Casimir bounds for spins 1 on an offset stack of two triangles

All 6 sites have spin s = 1. H = Σ J Sᵢ·Sⱼ over 9 bonds:
J = 1 on 1–2, 1–3, 2–3, 4–5, 4–6, 5–6
J = −1 on 2–4, 3–4, 3–5
Bound E₀, the lowest of its 729 energies, by splitting H into solvable pieces.

Bounds are rounded outwards (lower ones down, upper ones up). Gaps, the slack and its shares come from the printed numbers.

If H is a sum of pieces, E₀ is at least the sum of their lowest eigenvalues. S(A) sums the spins on the sites A, so S(A)² = Σ s(s+1) + 2Σ Sᵢ·Sⱼ. Two such spins of sizes a and b, coupled to c (written a ⊗ b → c), have S(A)·S(B) = [c(c+1) − a(a+1) − b(b+1)]/2. Images are under (1 6)(2 5)(3 4).

Minimizing each bond, E₀ ≥ −6×1×(1 + 1) − 3×1×1 = −15. That would need S₁·S(2,3) = −2×2 = −4, below its minimum −3.

A star is a site with some of its neighbours. A linear program shares the couplings among stars:
  0.5 S₁·S(2,3) ≥ −0.5×1×(2 + 1) = −1.5; likewise S₆·S(4,5)
  0.5 S₂·S(1,3) ≥ −0.5×1×(2 + 1) = −1.5; likewise S₅·S(4,6)
  0.5 S₃·S(1,2) ≥ −0.5×1×(2 + 1) = −1.5; likewise S₄·S(5,6)
  −S₂·S₄ ≥ −1×1 = −1; likewise S₃·S₅
  −S₃·S₄ ≥ −1×1 = −1
Pairs in several pieces get their full J: 2×0.5 = 1 on 1–2, 1–3, 2–3 (and pairs equivalent by symmetry). So E₀ ≥ −2×1.5 − 2×1.5 − 2×1.5 − 2×1 − 1 = −12. No weights do better: ⟨Sᵢ·Sⱼ⟩ = −1.5 on 1–2, 1–3, 2–3, 4–5, 4–6, 5–6; 1 on 2–4, 3–4, 3–5 obeys all such inequalities at this energy. But it makes S(1,2,3)² = 6 + 2×(−3×1.5) = −3, below its minimum 0.

Adding triangles:
  0.5 S(1,2,3)² ≥ 0; likewise S(4,5,6)²
  −S₂·S₄ ≥ −1×1 = −1; likewise S₃·S₅
  −S₃·S₄ ≥ −1×1 = −1
Subtract the squares' s(s+1) terms, 3×2 = 6. So E₀ ≥ −2×1 − 1 − 6 = −9. Bicliques such as S(1,4)·S(2,3) gain nothing.

S(A)², S(B)² and S(A)·S(B) commute, so mixed pieces are solvable too, bonded or not:
  0.4 S₂·S(1,3) + 0.35 S(1,3)² is least at 1 ⊗ 1 → 0: 0.4×(−2) + 0.35×2 = −0.1 [2 images]
  0.3 S₃·S(1,2) + 0.3 S(1,2)² is least at 1 ⊗ 1 → 0: 0.3×(−2) + 0.3×2 = 0 [2 images]
  −0.5 S₃·S(4,5) + 0.15 S(4,5)² is least at 1 ⊗ 1 → 2: −0.5×1 + 0.15×2 = −0.2 [2 images]
  −0.5 S₂·S₄ ≥ −0.5×1×1 = −0.5; likewise S₃·S₅
Pairs in several pieces get their full J: 0.6 + 0.4 = 1 on 1–2; 0.7 + 0.3 = 1 on 1–3; 0.4 + 2×0.3 = 1 on 2–3; −2×0.5 = −1 on 2–4, 3–4 (and pairs equivalent by symmetry). Subtract the squares' s(s+1) terms, 3.2×2 = 6.4. So E₀ ≥ −2×0.1 − 2×0.2 − 2×0.5 − 6.4 = −8.

Any state's mean energy bounds E₀ from above. A collinear state with 2, 3, 4, 5 down frustrates 2–3, 4–5 and gives −7×1 + 2×1 = −5. In a coupled state Sᵢ acts as gᵢS(A) (projection theorem), with g = 1 at first. Joining A to B adds the energy K times the product S(A)·S(B), where K = Σ J gᵢgⱼ over the bonds between them:
  Align S(3,4,5) to 3: g = 1/3, inner bonds −2×1×1 + 1×1 = −1.
  S(3,4,5) with S₆, 3 ⊗ 1 → 2: product (6 − 12 − 2)/2 = −4, K = 2×1×(1/3) = 2/3, energy −8/3; g scales by (12 − 4)/6 = 4/3 and −1/3.
  S₂ with S(3,4,5,6), 1 ⊗ 2 → 3: product (12 − 2 − 6)/2 = 2, K = 1×(4/9) − 1×(4/9) = 0, energy 0; g scales by (2 + 2)/12 = 1/3 and 2/3.
  S₁ with S(2…6), 1 ⊗ 3 → 2: product (6 − 2 − 12)/2 = −4, K = 1×(1/3) + 1×(8/27) = 17/27, energy −68/27.
So E₀ ≤ −1 − 8/3 − 68/27 = −167/27, with S = 2.

method | certified E₀ | relative gap to −6.7569
9 bonds | ≥ −15.0000 | 122%
+ 32 stars | ≥ −12.0000 | 78%
+ 4 triangles | ≥ −9.0000 | 33%
+ 3 bicliques | ≥ −9.0000 | 33%
8 pieces as above | ≥ −8.0000 | 18%
SDP, ⟨O†O⟩ ≥ 0 for O linear in the spins (9 moments, <0.1 s) | ≥ −10.2325 | 51%
SDP, O quadratic (75 moments, <0.1 s) | ≥ −7.0814 | 4.8%
collinear | ≤ −5.0000 | 26%
coupled | ≤ −6.1851 | 8.5%
diagonalization (blocks ≤ 40, <0.1 s) | −6.7570 to −6.7569 | 0

Uncertified ⟨Sᵢ·Sⱼ⟩, averaged over images, in the ground state (coupled state in brackets): −0.852 (−1.333) on 1–2, −0.978 (−1.259) on 1–3, −0.906 (0.944) on 2–3, 0.618 (0.944) on 2–4, 0.049 (1.000) on 3–4. The last split's slack, −6.7569 + 8 = 1.2431, divides among its pieces by how far their means in that state (from unrounded correlations) exceed their minima:
piece | mean | minimum | share with images
−0.5 S₃·S(4,5) + 0.15 S(4,5)² | −0.005 | −0.2 | 31%
−0.5 S₂·S₄ | −0.31 | −0.5 | 31%
0.3 S₃·S(1,2) + 0.3 S(1,2)² | 0.124 | 0 | 20%
0.4 S₂·S(1,3) + 0.35 S(1,3)² | 0.012 | −0.1 | 18%

Diagonalization finds S = 0 for the ground state, not the coupled state's 2. It puts other total spins, led by 1, above −6.7016, so at least 0.0553 higher.